Blume–Capel model on the diamond lattice, with J₁, J₂, h and D

The infinite diamond lattice has sites (0,0,0), (1,1,1), repeated with periods (2,2,0), (2,0,2) and (0,2,2), with metric R² = x² + y² + z². Each site has a spin S = 0 or ±1, and H = Σ J SᵢSⱼ + Σ D Sᵢ² − Σ h Sᵢ, counting each pair once, with couplings labelled by symmetry class.

class | R² | example | pairs per site
1 | 3 | (0,0,0) to (1,1,1) | 2
2 | 8 | (0,0,0) to (2,2,0) | 6

Bound the ground-state energy per site, E₀, for (J₁, J₂, h, D) = (3, 1, 20, 1), (5, 2, 33, 7), (2, 1, 12, 5), (−8, 8, 77, 25), (2, 1, 19, 3), (5, 1, 21, 4) and (8, 1, 19, 9).

With spatial averages M = ⟨S⟩, Q = ⟨S²⟩ and C = ⟨SᵢSⱼ⟩, the energy per site is E = 2J₁C₁ + 6J₂C₂ − hM + DQ. An inequality that holds in every state of a small cluster can be averaged over all the cluster's symmetry images. That makes it a linear constraint on these moments in any configuration, periodic or not. Below, a, b, c, … are the values on a cluster's sites, in order, and brackets give the classes of their pairs. Each step adds a constraint that the last optimum violates, and minimizes E again. The steps were picked from a wider search, with the final certificate known.

For (3, 1, 20, 1), E = −20M + Q + 6C₁ + 6C₂. Term by term, E ≥ −32 at the moments (M, Q, C₁, C₂) = (1, 0, −1, −1).
On the site a (0,0,0), the integer N = a has ⟨N⟩ = M and ⟨N²⟩ = Q, so N(N−1) ≥ 0 gives L₁ = −M + Q ≥ 0. It was −1 at the last optimum; now linear programming gives E ≥ −31 at (1, 1, −1, −1).
On (0,0,0), (2,2,0) [in class 2], (a+b−1)(a+b−2) ≥ 0 gives L₂ = 1 − 3M + Q + C₂ ≥ 0. It was −2; now E ≥ −19 at (1, 1, −1, 1).
On (0,0,0), (1,1,1) [in class 1], (a+b)(a+b−1) ≥ 0 gives L₃ = −M + Q + C₁ ≥ 0. It was −1; now E ≥ −47/3 at (1/3, 1, −2/3, −1).
On the sites of L₂, (a+b)(a+b−1) ≥ 0 gives L₄ = −M + Q + C₂ ≥ 0. It was −1/3; now E ≥ −15 at (1/2, 1, −1/2, −1/2).
On the sites of L₃, −a − b + ab ≥ −1 in all 3² states, so L₅ = 1 − 2M + C₁ ≥ 0. It was −1/2; now E ≥ −12 at (1/2, 1, 0, −1/2).
On the sites of L₂, −a − b + ab ≥ −1 in all 3² states, so L₆ = 1 − 2M + C₂ ≥ 0. It was −1/2; now E ≥ −11 at (0, 1, −1, −1).
On the centred tetrahedron a (0,0,0), b (2,2,0), c (1,1,1), d (2,0,2), e (0,2,2) [ac, bc, cd, ce in class 1; ab, ad, ae, bd, be, de in 2], N = a+b+c+d+e has ⟨N⟩ = 5M and ⟨N²⟩ = 5Q + 8C₁ + 12C₂, so (N−2)(N−3) ≥ 0 gives L₇ = 6 − 25M + 5Q + 8C₁ + 12C₂ ≥ 0. It was −9; now E ≥ −43/5 at (3/5, 1, 1/5, 1/5).
The certificate is E + 43/5 = (58/15)L₅ + (14/5)L₆ + (4/15)L₇ + (1/3)(1 − Q), in which no term is negative. From above, a search of periodic cells suggests S = −1 where 2x + z ≡ 0 mod 5; otherwise S = +1 (10-site cell). Per cell SᵢSⱼ sums to 4 over 20 and 12 over 60 pairs, which matches the optimum, so E₀ = −43/5.
Relative to the ordering energy (a uniformly random configuration’s energy minus this one’s), 2/3 + 43/5 = 139/15, the gap went 253%, 242%, 112%, 76%, 69%, 37%, 26%, 0, and dropping one constraint reopens it to 31% (L₅), 6.7% (L₆) or 26% (L₇). As M = 3/5 − (8/15)L₅ − (4/5)L₆ + (1/15)L₇ + (1/3)(1 − Q), any configuration within ε of E₀ has 3/5 − (2/7)ε ≤ M ≤ 3/5 + ε.

For (5, 2, 33, 7), E = −33M + 7Q + 10C₁ + 12C₂. With L₁ to L₇, E ≥ −47/5 at (7/10, 7/10, 2/5, 2/5).
On the tetrahedron a (0,0,0), b (2,2,0), c (1,1,1), d (2,0,2) [ac, bc, cd in 1; ab, ad, bd in 2], N = a+b+c+d has ⟨N⟩ = 4M and ⟨N²⟩ = 4Q + 6C₁ + 6C₂, so (N−2)(N−3) ≥ 0 gives L₈ = 3 − 10M + 2Q + 3C₁ + 3C₂ ≥ 0. It was −1/5; now E ≥ −9 at (9/14, 9/14, 3/7, 2/7).
The certificate is E + 9 = (1/2)L₁ + (1/2)L₇ + 2L₈. Take S = 0 where 2x + z ≡ 0, 1 mod 5; otherwise S = +1 (10-site cell). Per cell SᵢSⱼ sums to 6 over 20 and 18 over 60 pairs, and the moments are (3/5, 3/5, 3/10, 3/10), so E₀ = −9.
Relative to the ordering energy, 14/3 + 9 = 41/3, the gap went 2.9%, 0, and dropping one constraint reopens it to 0.95% (L₁), 20% (L₇) or 2.9% (L₈). The simpler choice of S = +1 where x + y − z ≡ 0, 5 mod 8; otherwise S = 0 (4-site cell) has moments (1/2, 1/2, 1/8, 1/4), so the certificate's nonzero term is L₈ = 1/8, and it lies 2·(1/8) = 1/4 above the lower bound.

For (2, 1, 12, 5), E = −12M + 5Q + 4C₁ + 6C₂. With L₁ to L₈, E ≥ −21/10 at (3/10, 3/10, 0, 0).
On the sites of L₈, N = a+b+c+d has ⟨N⟩ = 4M and ⟨N²⟩ = 4Q + 6C₁ + 6C₂, so (N−1)(N−2) ≥ 0 gives L₉ = 1 − 6M + 2Q + 3C₁ + 3C₂ ≥ 0. It was −1/5; now E ≥ −27/14 at (5/14, 5/14, 1/7, 0).
On the regular tetrahedron a (0,0,0), b (−2,2,0), c (−2,0,2), d (0,2,2) [all pairs in class 2], N = a+b+c+d has ⟨N⟩ = 4M and ⟨N²⟩ = 4Q + 12C₂, so (N−1)(N−2) ≥ 0 gives L₁₀ = 1 − 6M + 2Q + 6C₂ ≥ 0. It was −3/7; now E ≥ −9/5 at (2/5, 2/5, 1/10, 1/10).
The certificate is E + 9/5 = (7/4)L₁ + (1/20)L₇ + (6/5)L₉ + (3/10)L₁₀. Take S = +1 where 2x + z ≡ 0, 2 mod 5; otherwise S = 0 (10-site cell). Per cell SᵢSⱼ sums to 2 over 20 and 6 over 60 pairs, which matches the optimum, so E₀ = −9/5.
Relative to the ordering energy, 10/3 + 9/5 = 77/15, the gap went 5.8%, 2.5%, 0, and dropping one constraint reopens it to 7.1% (L₁), 0.65% (L₇), 3.9% (L₉) or 2.5% (L₁₀). For general couplings the multipliers are (h + 3D − 4J₁ − 12J₂)/4 on L₁, (3h − 4J₁ − 12J₂ − 3D)/20 on L₇, (6J₁ + 8J₂ − 2h + 2D)/5 on L₉ and (14J₂ + D − 2J₁ − h)/10 on L₁₀. Varying h alone, the proof holds for 35/3 ≤ h ≤ 15. Above 15 the structure is beaten by S = 0 where 2x + z ≡ 0, 1 mod 5; otherwise S = +1 (10-site cell), with moments (3/5, 3/5, 3/10, 3/10).

For (−8, 8, 77, 25), E = −77M + 25Q − 16C₁ + 48C₂. With L₁ to L₁₀, E ≥ −73/2 at (5/8, 5/8, 1, 1/4).
On the sites of L₃, (b−a)(b−a−1) ≥ 0 gives L₁₁ = Q − C₁ ≥ 0. It was −3/8; now E ≥ −61/2 at (5/8, 5/8, 5/8, 1/4).
On the sites of L₁₀, N = a+b+c+d has ⟨N⟩ = 4M and ⟨N²⟩ = 4Q + 12C₂, so (N−2)(N−3) ≥ 0 gives L₁₂ = 3 − 10M + 2Q + 6C₂ ≥ 0. It was −1/2; now E ≥ −59/2 at (1/2, 1, 1, 0).
On the sites of L₇, N = a+b−c+d+e has ⟨N⟩ = 3M and ⟨N²⟩ = 5Q − 8C₁ + 12C₂, so (N−2)(N−3) ≥ 0 gives L₁₃ = 6 − 15M + 5Q − 8C₁ + 12C₂ ≥ 0. It was −9/2; now E ≥ −24 at (3/4, 3/4, 9/16, 1/2).
The certificate is E + 24 = 7L₁ + 4L₁₂ + 2L₁₃. Take S = 0 where x − z ≡ 0 mod 3; otherwise S = +1 (6-site cell). Per cell SᵢSⱼ sums to 6 over 12 and 14 over 36 pairs, and the moments are (2/3, 2/3, 1/2, 7/18), so E₀ = −24.
Relative to the ordering energy, 50/3 + 24 = 122/3, the gap went 31%, 16%, 14%, 0, and dropping one constraint reopens it to 2.9% (L₁), 3.1% (L₁₂) or 14% (L₁₃). The simpler choice of S = +1 everywhere has moments (1, 1, 1, 1), so the certificate's nonzero term is L₁₂ = 1, and it lies 4·1 = 4 above the lower bound.

For (2, 1, 19, 3), E = −19M + 3Q + 4C₁ + 6C₂. With L₁ to L₁₃, E ≥ −7 at (3/4, 3/4, 1/2, 1/2).
On the sites of L₇, N = a+b+c+d+e has ⟨N⟩ = 5M and ⟨N²⟩ = 5Q + 8C₁ + 12C₂, so (N−3)(N−4) ≥ 0 gives L₁₄ = 12 − 35M + 5Q + 8C₁ + 12C₂ ≥ 0. It was −1/2; now E ≥ −34/5 at (4/5, 4/5, 3/5, 3/5).
The certificate is E + 34/5 = L₁ + (4/5)L₅ + (6/5)L₆ + (2/5)L₁₄. Take S = 0 where 2x + z ≡ 0 mod 5; otherwise S = +1 (10-site cell). Per cell SᵢSⱼ sums to 12 over 20 and 36 over 60 pairs, which matches the optimum, so E₀ = −34/5.
Relative to the ordering energy, 2 + 34/5 = 44/5, the gap went 2.3%, 0, and dropping one constraint reopens it to 2.3% (L₅), 0.11% (L₆) or 2.3% (L₁₄). Dropping just L₁ costs nothing. For general couplings the multipliers are (h + D − 4J₁ − 12J₂)/2 on L₁, (4h − 6J₁ − 48J₂ − 4D)/5 on L₅, (6h − 24J₁ − 42J₂ − 6D)/5 on L₆ and (4J₁ + 12J₂ − h + D)/10 on L₁₄. Varying h alone, the proof holds for 18 ≤ h ≤ 23. Below 18 the structure is beaten by S = 0 where 2x + z ≡ 0, 1 mod 5; otherwise S = +1 (10-site cell), with moments (3/5, 3/5, 3/10, 3/10). Above 23 it is beaten by S = +1 everywhere, with moments (1, 1, 1, 1).

For (5, 1, 21, 4), E = −21M + 4Q + 10C₁ + 6C₂. With L₁ to L₁₄, E ≥ −13/2 at (1/2, 1/2, 0, 1/3).
On the sites of L₇, N = a+b+2c+d+e has ⟨N⟩ = 6M and ⟨N²⟩ = 8Q + 16C₁ + 12C₂, so (N−2)(N−3) ≥ 0 gives L₁₅ = 3 − 15M + 4Q + 8C₁ + 6C₂ ≥ 0. It was −1/2; now E ≥ −55/9 at (5/9, 5/9, 1/9, 10/27).
On the centred tetrahedron a (0,0,0), b (2,2,0), c (1,1,1), d (2,0,2), e (0,2,2), add these lines, whose means follow the arrows:
  −7(a + b + d + e) − 18c → −46M
  6c² + a² + b² + d² + e² → 10Q
  6(ac + bc + cd + ce) → 24C₁
  2(ab + ad + ae + bd + be + de) → 12C₂
Over 3⁵ states the least sum is −12, so L₁₆ = 6 − 23M + 5Q + 12C₁ + 6C₂ ≥ 0. It was −4/9; now E ≥ −65/11 at (5/11, 1, −1/11, 1/11).
On the sites of L₁₆, add:
  −3(a + b + d + e) − 6c → −18M
  2c² → 2Q
  2(ac + bc + cd + ce) → 8C₁
  ab + ad + ae + bd + be + de → 6C₂
Over 3⁵ states the least sum is −6, so L₁₇ = 3 − 9M + Q + 4C₁ + 3C₂ ≥ 0. It was −2/11; now E ≥ −53/9 at (5/9, 7/9, 1/9, 7/27).
On the sites of L₁₆, add:
  −7(a + b + d + e) − 13c → −41M
  3c² + a² + b² + d² + e² → 7Q
  4(ac + bc + cd + ce) → 16C₁
  2(ab + ad + ae + bd + be + de) → 12C₂
Over 3⁵ states the least sum is −12, so L₁₈ = 12 − 41M + 7Q + 16C₁ + 12C₂ ≥ 0. It was −4/9; now E ≥ −111/19 at (9/19, 15/19, 0, 3/19).
The certificate is E + 111/19 = (1/19)L₁₅ + (1/2)L₁₆ + (7/19)L₁₇ + (5/38)L₁₈. Take S = −1 where 3x − z ≡ 0 mod 12; S = 0 for 6; otherwise S = +1 (12-site cell). Per cell SᵢSⱼ sums to 0 over 24 and 16 over 72 pairs, and the moments are (1/2, 5/6, 0, 2/9), so −111/19 ≤ E₀ ≤ −35/6. The gap, (1/19)·(1/6) = 1/114, comes from L₁₅ = 1/6. The search did not close it.
Relative to the ordering energy, 8/3 + 35/6 = 17/2, the gap went 7.8%, 3.3%, 0.89%, 0.65%, 0.10%, and dropping one constraint widens it to 2.0% (L₁₆), 0.89% (L₁₇) or 0.65% (L₁₈). Dropping just L₁₅ costs nothing. The simpler choice of S = +1 where x + y − z ≡ 0, 5 mod 8; otherwise S = 0 (4-site cell) has moments (1/2, 1/2, 1/8, 1/4), so the certificate's nonzero term is L₁₇ = 1/4, and it lies (7/19)·(1/4) = 7/76 above the lower bound.

For (8, 1, 19, 9), E = −19M + 9Q + 16C₁ + 6C₂. With L₁ to L₁₈, E ≥ −19/3 at (−1/3, 2/3, −1, −4/9).
On the sites of L₈, N = a+b+2c+d has ⟨N⟩ = 5M and ⟨N²⟩ = 7Q + 12C₁ + 6C₂, so (N−1)(N−2) ≥ 0 gives L₁₉ = 2 − 15M + 7Q + 12C₁ + 6C₂ ≥ 0. It was −3; now E ≥ −4 at (0, 1, −1, 1/2).
On the sites of L₁₆, add:
  −5(a + b + d + e) − 17c → −37M
  13c² + a² + b² + d² + e² → 17Q
  8(ac + bc + cd + ce) → 32C₁
  2(ab + ad + ae + bd + be + de) → 12C₂
Over 3⁵ states the least sum is −6, so L₂₀ = 6 − 37M + 17Q + 32C₁ + 12C₂ ≥ 0. It was −3; now E ≥ −56/19 at (7/19, 9/19, −2/19, 14/57).
On the sites of L₁₆, add:
  −5(a + b + d + e) − 14c → −34M
  8c² + a² + b² + d² + e² → 12Q
  6(ac + bc + cd + ce) → 24C₁
  2(ab + ad + ae + bd + be + de) → 12C₂
Over 3⁵ states the least sum is −6, so L₂₁ = 3 − 17M + 6Q + 12C₁ + 6C₂ ≥ 0. It was −4/19; now E ≥ −32/11 at (3/11, 5/11, −2/11, 2/11).
The certificate is E + 32/11 = (12/11)L₃ + (1/11)L₁₉ + (4/11)L₂₀ + (2/11)L₂₁. Take S = −1 where 2x − y − 2z ≡ 0, 1 mod 14; S = +1 for 2, 4, 5, 10, 11, 13; otherwise S = 0 (14-site cell). Per cell SᵢSⱼ sums to −7 over 28 and 20 over 84 pairs, and the moments are (2/7, 4/7, −1/4, 5/21), so −32/11 ≤ E₀ ≤ −20/7. The gap, (12/11)·(1/28) + (1/11)·(1/7) = 4/77, comes from L₃ = 1/28 and L₁₉ = 1/7. The search did not close it.
Relative to the ordering energy, 6 + 20/7 = 62/7, the gap went 39%, 13%, 1.0%, 0.59%, and dropping one constraint widens it to 1.6% (L₃), 0.95% (L₁₉), 13% (L₂₀) or 1.0% (L₂₁). The simpler choice of S = −1 where z ≡ 0 mod 8; S = +1 for 1, 4, 7; otherwise S = 0 (8-site cell) has moments (1/4, 1/2, −1/4, 1/4), so the certificate's nonzero terms are L₁₉ = 1/4, L₂₀ = 1/4 and L₂₁ = 1/4, and it lies (1/11)·(1/4) + (4/11)·(1/4) + (2/11)·(1/4) = 7/44 above the lower bound.

The searches whose results were kept took 0.9 s.